Three proposed lower bounds for three attracting masses, 2, 7 and 9

In the 3D continuum (ħ = 1), three particles with masses 2, 7 and 9 have
H = p₁²/4 + p₂²/14 + p₃²/18 − 1/r₁₂ − 2/r₁₃ − 2/r₂₃.
E is the bottom of the spectrum at zero total momentum.
Test these claims.
(a) Replace each −g/r by its tangent in r², −3g/(2d) + gr²/(2d³), with g/d³ = mᵢmⱼ. All six modes then have frequency √18, so E ≥ 3√18 − 1.5·(14^(1/3) + 72^(1/3) + 252^(1/3)).
(b) E is concave in the inverse masses and couplings, so they may be replaced by their means, 95/378 and 5/3. Hall and Post's bound then gives E ≥ −(9/8)·(5/3)²/(95/378).
(c) Give the pairs 1/2, 11/18 and 8/9 of their own relative kinetic energy, which divides their ground states by those numbers: E ≥ −(7/9)/(1/2) − (36/11)/(11/18) − (63/8)/(8/9).

Final and intermediate bounds are rounded outwards (lower ones down, upper ones up) unless marked otherwise, with their coefficients rounded in the safe direction. Gaps come from the printed bounds.

1. A trial state. Any state's mean energy bounds E from above. Put r₁₂ = x + y, r₁₃ = x + z, r₂₃ = y + z, with volume r₁₂r₁₃r₂₃ dx dy dz. For the weight exp(−αx − βy − γz), let Π = αβγ. In units of 1/Π³, the overlap (the integral of 1) is 2(α + β + γ)(αβ + αγ + βγ) − 4Π, and the integral of 1/r₁₂ is 2α²β² + (α + β + γ)Π. By parts, ψ = e^(−F) has ⟨p²⟩ = ⟨∇²F⟩/2. Take ψ = exp(−r₁₂/2 − r₁₃ − 5r₂₃/2).
ψ² has (α, β, γ) = (3, 6, 7), Π = 126 and overlap 2·16·81 − 4·126 = 2088. 1/r₁₂ gives 2·18² + 2016 = 2664, 1/r₁₃ gives 2·21² + 2016 = 2898 and 1/r₂₃ gives 2·42² + 2016 = 5544.
Then p₁² gives (1/2)·2664 + 2898 = 4230, p₂² gives (1/2)·2664 + (5/2)·5544 = 15192 and p₃² gives 2898 + (5/2)·5544 = 16758. The kinetic energy is (1/4)·4230 + (1/14)·15192 + (1/18)·16758 = 43031/14 and the net attraction is 2664 + 2·2898 + 2·5544 = 19548.
Multiplying the exponents by λ gives ⟨H⟩ ≤ 1.4721λ² − 9.3620λ. At λ ≈ 3.180, E ≤ −9.3620²/(4·1.4721) ≤ −14.88.

2. A bound that holds. Each of these momenta is conjugate to its pair's separation, and is squared using p₁ + p₂ + p₃ = 0:
k₁₂ = 0.8p₁ − p₂/5, k₁₂² = 0.8p₁² + p₂²/5 − 0.16p₃²
k₁₃ = 0.9p₁ − p₃/10, k₁₃² = 0.9p₁² − 0.09p₂² + p₃²/10
k₂₃ = 0.57p₂ − 0.43p₃, k₂₃² = −0.2451p₁² + 0.57p₂² + 0.43p₃²
The kinetic energy is at least 0.109k₁₂² + 0.213k₁₃² + 0.12k₂₃², term by term:
p₁²: 0.8·0.109 + 0.9·0.213 − 0.2451·0.12 ≤ 1/4
p₂²: 0.2·0.109 − 0.09·0.213 + 0.57·0.12 ≤ 1/14
p₃²: −0.16·0.109 + 0.1·0.213 + 0.43·0.12 ≤ 1/18
As ak² − g/r ≥ −g²/(4a), E ≥ −(1/0.109 + 4/0.213 + 4/0.12)/4 ≥ −15.33.

3. The claims.
(a) comes to −6.61 (rounded down), and is false: the trial state lies at least 8.27 below it. −1/r is concave in r², so its tangents lie above it, and the number is an upper bound.
(b) comes to −12.44 (rounded down), and is false: the trial state lies at least 2.44 below it. Concavity runs the other way: the symmetric system is the mean of the six relabellings of this one, so its energy is at least E.
(c) comes to −15.78 (rounded down), and is sound. At zero total momentum the pairs' kinetic energies add up to the total with the weights (mᵢ + mⱼ)/18, which are 1/2, 11/18 and 8/9.

Result: −15.33 ≤ E ≤ −14.88. Relative to the trial state's total binding, 14.88, the gaps are 3.0% (shared kinetic energy) and 6.0% (claim (c)).